Zero-point isotope shift between ²⁴Mg¹²C⁻ and ²⁶Mg¹²C⁻

The ⁴Σ⁻ state of ²⁴Mg¹²C⁻, not rotating and with electron spin ignored, is modelled in cm⁻¹ on the whole line by

H = −4.74219 d²/dx² + V, V = 9560y² + 200y³ + 400y⁴ − 200y⁵, y = 1 − e⁻ˣ < 1.

Here x = 1.5(r − 2.204) for a bond length r in Å, and the reduced mass 7.99834 u gives the kinetic coefficient K = 4.74219. V was fitted to CCSD(T)/def2-TZVPPD energies from 1.90 to 2.82 Å (rms error 4 cm⁻¹ about its unrounded minimum) and made to keep a single well outside that range; the rounded numbers define H.

For ²⁶Mg¹²C⁻ (reduced mass 8.20879 u) V is the same and K = 4.62062. With E(K) the lowest eigenvalue, bound Δ = E(4.74219) − E(4.62062), and the rms spread of r in ²⁴Mg¹²C⁻. All claims are about this model, not about experiment.

Bounds, including derived ones and any figure marked "at least", are rounded outwards (lower ones down, upper ones up). Percentages of Δ come from the printed bounds, and ⟨V⟩ is the printed upper bound less the kinetic energy.

Sturm's theorem gives V ≥ 9550(y + 0.00014)² − 0.09, a Morse curve, so at each K used below

E(K) ≥ 1.00014√(9550K) − K/4 − 0.09.

This is 211.563 for ²⁴Mg¹²C⁻ and 208.848 for ²⁶Mg¹²C⁻. The state exp(−px − be⁻ˣ) has kinetic energy Kp/2. For ²⁴Mg¹²C⁻, p = 44.51 and b = 45 give 105.537438 and ⟨V⟩ ≈ 106.370815, so E ≤ 211.908253, with energy variance 0.3725. For ²⁶Mg¹²C⁻, p = 45.01 and b = 45.5 give 103.987053 and ⟨V⟩ ≈ 105.200286, so E ≤ 209.187339, with energy variance 0.3136. From V ≥ 9500y², the next levels are at least 626 and 618.1. Temple's inequality subtracts 0.3725/414.09 and 0.3136/408.91, leaving the lower bounds 211.907353 and 209.186571.

Subtracting gives 2.37 ≤ Δ ≤ 3.07 with the Morse bound. But H is linear in K, so E(K) is concave, and the slope Δ/0.12157 lies between those of chords reaching a distance h further out on either side, to fictitious masses. Errors in E are then multiplied by 0.12157/h, while curvature costs more as h grows. With h = 0.7, the Morse formula gives E(5.44219) ≥ 226.557 and E(3.92062) ≥ 192.456, so

(226.557 − 211.908253)/0.7 ≤ Δ/0.12157 ≤ (209.187339 − 192.456)/0.7, or 2.54 ≤ Δ ≤ 2.91.

The table repeats this with three grades of bound on E, each also calculated at the fictitious masses. The last multiplies the trial state by a sextic in y (6 ms per mass), which gives [211.9079174, 211.9079175] and [209.1869619, 209.1869620] for the two real ones.

Δ from | Morse | Temple | Temple, 7 functions
subtraction | [2.37, 3.07] | [2.7200, 2.7217] | [2.7209554, 2.7209556]
h = 2 | [2.43, 3.15] | [2.46, 3.13] | [2.46, 3.13]
h = 0.7 | [2.54, 2.91] | [2.60, 2.86] | [2.60, 2.86]
h = 0.2 | [2.45, 2.98] | [2.674, 2.771] | [2.675, 2.770]
h = 0.05 | [1.8, 3.6] | [2.694, 2.749] | [2.696, 2.747]
h = 0.009 | [−2.0, 7.4] | [2.692, 2.751] | [2.701, 2.741]

With the Morse bound, chords at h = 0.7 narrow the width from 26% of Δ to 14%. With Temple's, subtraction (0.062% of Δ) beats the best chords (2.0%, at h = 0.05). With 7 functions, subtraction (7.4×10⁻⁶% of Δ) beats the best chords (1.5%, at h = 0.009). The table's best ends give 2.7209554 ≤ Δ ≤ 2.7209556 cm⁻¹. The harmonic rule √9560·(√4.74219 − √4.62062) = 2.74692 is too high by at least 0.025; less the Morse term 0.12157/4 it is 2.71653, too low by at least 0.0044.

The slope dE/dK is ⟨−d²/dx²⟩. Chords to K = 4.74219 ± 0.005, with 11 functions, put it between 22.2301 and 22.242, so Heisenberg's inequality gives Var x ≥ 1/(4·22.242). In the other direction, the sum rule Σₙ(Eₙ − E₀)|x₀ₙ|² = 4.74219 gives Var x ≤ 4.74219/(E₁ − E₀). From V ≥ 9600(y + 0.0007)² − 3, E₂ ≥ 1034, and Lehmann's method with 10 functions proves E₁ − E₀ ≥ 417.216. Dividing by the scale 1.5 Å⁻¹, the rms spread of r in ²⁴Mg¹²C⁻ lies in [7.067, 7.108] pm. A grid solution has 7.088 pm, with 1.1% of the sum rule beyond n = 1 (both uncertified). The harmonic value 7.0352 pm is too low by at least 0.031 pm.

Gaps and ratios use the printed bounds unless stated. Intermediate decimals and uncertified values are each rounded from full precision.